Which solvable potential comes closest to the exponential well?

In the continuum in three dimensions, H = −∇² + V(r) (ħ = 1, mass ½), with V(r) = −25e^(−r). With n radial nodes, bound the levels (n = 0, ℓ = 0), (n = 0, ℓ = 2), (n = 1, ℓ = 1) and (n = 2, ℓ = 0) by pointwise comparison with solvable potentials. Errors, in brackets, are relative to the binding energy.

Bounds are rounded outwards (lower ones down, upper ones up). Errors and the gap come from the printed numbers.

Let U be V plus the centrifugal term. If U − W ≥ c everywhere, min–max puts each level above c plus W's level, and U − W ≤ c puts it below. Each c is proved in interval arithmetic, for rounded parameters. Only some of the forms tried are listed. On each side the last is the best, leaving aside any that barely improves on a simpler one. Errors are measured from the middle of the node count's interval.

For n = 0, ℓ = 0, U = −25e^(−r), and a validated node count gives −9.167 < E < −9.166.
- The Coulomb form, W = s(s − 1)/r² − b/r, has the level −b²/(2n + 2s)². With s = 1 and b = 3.93: W = −3.93/r and U − W ≥ −7.307, tightest at r ≈ 0.51. Adding −(3.93/2)² ≈ −3.861 gives E ≥ −11.17 (22%).
- The Pöschl–Teller form, W = α²s(s − 1)/sinh²(αr) − α²b(b + 1) sech²(αr), has the level −α²(b − s − 2n)² if b > s + 2n. With α = 1.3, s = 0.93 and b = 2.46: W = −0.110019/sinh²(1.3r) − 14.384604 sech²(1.3r) and U − W ≥ −5.503, tightest at r ≈ 0.24 and 0.88. Adding −(1.3·1.53)² ≈ −3.956 gives E ≥ −9.46 (3.2%).
- From below, the search found no gain from moving s away from 1 in the Coulomb form.
- The oscillator form, W = s(s − 1)/r² + b²r², has the level b(4n + 2s + 1). With s = 1 and b = 2.92: W = 8.5264r² and U − W ≤ −16.588, tightest at r ≈ 0.72. Adding 2.92·3 ≈ 8.760 gives E ≤ −7.82 (15%).
- Pöschl–Teller, with α = 0.94, s = 1 and b = 4.11: W = −18.55745556 sech²(0.94r) and U − W ≤ 0.001, tightest at r ≈ 0.63 and ∞. Adding −(0.94·3.11)² ≈ −8.546 gives E ≤ −8.54 (6.8%).
- The trigonometric Rosen–Morse form, W = s(s − 1)α²/sin²(αr) − bα cot(αr), has the level −b²/(2n + 2s)² + α²(n + s)² inside a wall at π/α. With α = 1.4, s = 1.38 and b = 4.99: W = 1.027824/sin²(1.4r) − 6.986 cot(1.4r) and U − W ≤ −9.036, tightest at r ≈ 0.28 and 0.96. Adding 1.932² − (4.99/2.76)² ≈ 0.464 gives E ≤ −8.57 (6.5%).
- From above, the search found no gain from moving s away from 1 in the oscillator form.
The gap is 9.7%. This is how far the two best curves lie from U:
r | 0.17 | 0.36 | 0.65 | 1 | 1.5
probability inside r | 2% | 15% | 50% | 83% | 98%
Pöschl–Teller, below | 0.33 | 0.17 | 0.14 | 0.05 | 1.05
trigonometric Rosen–Morse, above | 1.75 | 0.15 | 0.23 | 0.01 | 2.01

For n = 0, ℓ = 2, U = −25e^(−r) + 6/r², and a validated node count gives −1.2872 < E < −1.2871.
- Pöschl–Teller, with α = 0.69, s = 2.61 and b = 4.19: W = 2.00061981/sinh²(0.69r) − 10.35331821 sech²(0.69r) and U − W ≥ −0.1443, tightest at r ≈ 1.0 and 2.1. Adding −(0.69·1.58)² ≈ −1.1885 gives E ≥ −1.333 (3.6%).
- Pöschl–Teller, with α = 0.71, s = 3 and b = 4.57: W = 3.0246/sinh²(0.71r) − 12.83181509 sech²(0.71r) and U − W ≤ 0.114, tightest at r ≈ 1.4 and 5.8. Adding −(0.71·1.57)² ≈ −1.243 gives E ≤ −1.12 (13%).
- Kratzer, with s = 3.76 and b = 18.1: W = 10.3776/r² − 18.1/r and U − W ≤ 4.5745, tightest at r ≈ 1.9. Adding −(18.1/7.52)² ≈ −5.7932 gives E ≤ −1.218 (5.4%).
- The Eckart form, W = s(s − 1)α²/sinh²(αr) − bα coth(αr), has the level −b²/(2n + 2s)² − α²(n + s)² if b > 2α(n + s)². With α = 0.32, s = 4.01 and b = 22.1: W = 1.23597824/sinh²(0.32r) − 7.072 coth(0.32r) and U − W ≤ 8.0026, tightest at r ≈ 2.2. Adding −(22.1/8.02)² − 1.2832² ≈ −9.2400 gives E ≤ −1.237 (3.9%).

For n = 1, ℓ = 1, U = −25e^(−r) + 2/r², and a validated node count gives −0.6680 < E < −0.6679.
- Pöschl–Teller, with α = 0.7, s = 1.72 and b = 4.71: W = 0.606816/sinh²(0.7r) − 13.178109 sech²(0.7r) and U − W ≥ −0.3146, tightest at r ≈ 0.57 and 2.6. Adding −(0.7·0.99)² ≈ −0.4802 gives E ≥ −0.795 (19%).
- Pöschl–Teller, with α = 0.65, s = 2 and b = 4.91: W = 0.845/sinh²(0.65r) − 12.26014725 sech²(0.65r) and U − W ≤ 0.0268, tightest at r ≈ 1.7 and 7.7. Adding −(0.65·0.91)² ≈ −0.3499 gives E ≤ −0.323 (52%).
- Kratzer, with s = 2.75 and b = 14.9: W = 4.8125/r² − 14.9/r and U − W ≤ 3.4586, tightest at r ≈ 2.5. Adding −(14.9/7.5)² ≈ −3.9468 gives E ≤ −0.488 (27%).
- Eckart, with α = 0.32, s = 3.06 and b = 19: W = 0.64548864/sinh²(0.32r) − 6.08 coth(0.32r) and U − W ≤ 6.628, tightest at r ≈ 0.65 and 2.9. Adding −(19/8.12)² − 1.2992² ≈ −7.1631 gives E ≤ −0.535 (20%).

For n = 2, ℓ = 0, U = −25e^(−r), and a validated node count gives −0.1950 < E < −0.1949.
- Pöschl–Teller, with α = 0.71, s = 0.83 and b = 5.42: W = −0.07112851/sinh²(0.71r) − 17.54086524 sech²(0.71r) and U − W ≥ −0.2857, tightest at r ≈ 0.27 and 3.2. Adding −(0.71·0.59)² ≈ −0.1755 gives E ≥ −0.462 (137%).
- The search found no useful upper bound of this kind.

By these comparisons, the step from (n = 0, ℓ = 2) up to (n = 1, ℓ = 1) is between 0.44 and 0.80, which proves their order.